Bounds on the spin states of an octahedral d⁶ complex

The cluster has seven orbitals and 10 electrons, with model parameters in eV:
- ion A: orbitals xz, yz, xy, z² and x²−y² at ε = −19.2, with z² and x²−y² raised by 1; U = 5, J = 0.8
- ligand L: orbitals z² and x²−y² at ε = 0; no interaction
Each atom has Σ εᵢnᵢ + U Σ nᵢ↑nᵢ↓, plus Kanamori's (U − 5J/2)nᵢnⱼ − 2J Sᵢ·Sⱼ + J(c†ᵢ↑c†ᵢ↓cⱼ↓cⱼ↑ + h.c.) for each pair of its orbitals. The hopping −t Σσ (c†ᵢσ cⱼσ + h.c.) has t = 1.36 for A(z²)–L(z²) and A(x²−y²)–L(x²−y²). Ligand orbitals are named after the d orbitals whose symmetry they share.

E(S) is this finite model's lowest energy with total spin S, measured from −68.6 eV, the rounded minimum without hopping. Which spin is lowest, and how much of the Hilbert space does a proof need?

Bounds are rounded outwards (lower ones down, upper ones up, after a tiny safety margin that can shift even round values). Unless stated otherwise, differences and percentages come from the printed numbers, and those marked ≤ are rounded up.

Write n(s) for an atom with n electrons and spin s. The atomic multiplets used below are
- A: 6(2) at −68.6; 6(1) at −66 and −62.4; 6(0) at −65.060; 7(3/2) at −66.6 and −65.6; 7(1/2) at −64.872, −64.2 and −63.487; 8(1) at −62 and −61; 8(0) at −60.4 and −59.808
- L: 0 for any filling

Sort the states of spin S into classes by the multiplet on each atom. If a state's parts have lengths xₖ, then ⟨H⟩ ≥ Σ fₖxₖ² − 2Σ τₖₗxₖxₗ, where fₖ is class k's atomic energy and τₖₗ, for l < k, is the norm of the hopping between two classes. So this comparison matrix's lowest eigenvalue bounds E(S) from below. H also conserves the parity of the electron count in each of {A(z²), L(z²)}, {A(x²−y²), L(x²−y²)}, A(xz), A(yz) and A(xy), so each parity sector can have its own matrix, and E(S) is at least the least of their bounds. Numerically a lowest state lies in (even, even, even, even, even) for S = 0, (even, odd, even, odd, even) for S = 1 and (odd, odd, odd, even, odd) for S = 2. There the matrix has 17 classes for S = 0, 12 classes for S = 1 and three classes for S = 2, of which the table lists the main ones.

class | A L | f | τ to earlier rows, S = 0 | τ to earlier rows, S = 1 | τ to earlier rows, S = 2 | x² at the bound, S = 2 | true weight
1 | 6(2) 4(0) | 0 | no such state | no such state | – | 0.774 | 0.774
2 | 7(3/2) 3(1/2) | 2 | no such state | – | no such state | – | –
3 | 6(1) 4(0) | 2.6 | no such state | 1.48 to 2 | no such state | – | –
4 | 7(3/2) 3(1/2) | 3 | no such state | no such state | 1.92 to 1 | 0.217 | 0.217
5 | 6(0) 4(0) | 3.54 | – | no such state | no such state | – | –
6 | 7(1/2) 3(1/2) | 3.728 | 2.58 to 5 | no such state | no such state | – | –
7 | 7(1/2) 3(1/2) | 4.4 | no such state | 1.38 to 3 | no such state | – | –
8 | 7(1/2) 3(1/2) | 5.113 | no such state | 1.01 to 3 | no such state | – | –
9 | 6(1) 4(0) | 6.2 | no such state | 0.523 to 2, 0.490 to 7, 0.341 to 8 | no such state | – | –
10 | 8(1) 2(1) | 6.6 | 2.23 to 6 | no such state | no such state | – | –
11 | 8(1) 2(0) | 7.6 | no such state | 1.92 to 2, 1.36 to 7, 1.03 to 8 | no such state | – | –
12 | 8(1) 2(1) | 7.6 | no such state | 0.785 to 2, 1.47 to 7, 0.841 to 8 | no such state | – | –
13 | 8(0) 2(0) | 8.2 | 1.82 to 6 | no such state | no such state | – | –
14 | 8(0) 2(0) | 8.792 | 1.43 to 6 | no such state | no such state | – | –
the rest | … | … | … | … | … | 0.009 | 0.009

With their entries unrounded, the whole matrices' lowest eigenvalues are at least 0.0514, −0.2733 and −1.0181. Next, keep all states below a cut in f. Alone they give an upper bound. Keeping their coupling to the rest, whose own block is replaced by floors from its comparison matrix, gives a lower bound. For S = 2 the cuts keep 3, 11, 25, 35 and 35 of 35 states. The last row is a verified diagonalization, and the others took 0.5 s in all.

method | E(0) | E(1) | E(2)
classes by charge alone | ≥ −0.139 | ≥ −0.729 | ≥ −1.305
classes by multiplet | ≥ 0.051 | ≥ −0.274 | ≥ −1.019
classes by multiplet and parity | ≥ 0.051 | ≥ −0.274 | ≥ −1.019
cut at 1 eV | ≥ 0.051 | ≥ −0.274 | [−1.019, 0.001]
cut at 3 eV | ≥ 0.051 | [−0.274, 0.790] | [−1.019, 0.001]
cut at 6 eV | [0.051, 1.052] | [−0.210, 0.465] | [−1.019, −0.939]
cut at 10 eV | [0.073, 0.214] | [−0.066, −0.043] | [−1.019, −1.018]
cut at 16 eV | [0.117, 0.120] | [−0.066, −0.065] | [−1.019, −1.018]
all states | [0.1177, 0.1178] | [−0.0654, −0.0653] | [−1.0181, −1.0180]

For S = 2 the multiplet bound in the sector shown is tight to 10⁻⁶ eV before rounding. The ground state is a quintet, and the triplet is 952.6 to 952.8 meV higher. Given its upper bound, the rows down to classes by charge alone already exclude the other spins shown.

With every hopping scaled, the bound by multiplet and parity and a numerical eigenvector give these brackets.

factor | E(0) | E(1) | E(2) | width/|E(2)|
0.25 | [2.9094, 2.9126] | [1.7626, 1.7664] | [−0.07583, −0.07582] | ≤0.02%
0.5 | [2.053, 2.069] | [1.234, 1.268] | [−0.29025, −0.29024] | ≤0.01%
1.5 | [−2.198, −2.050] | [−2.131, −1.642] | [−1.98324, −1.98323] | ≤0.01%
2 | [−4.597, −4.353] | [−4.165, −3.356] | [−3.07664, −3.07663] | ≤0.01%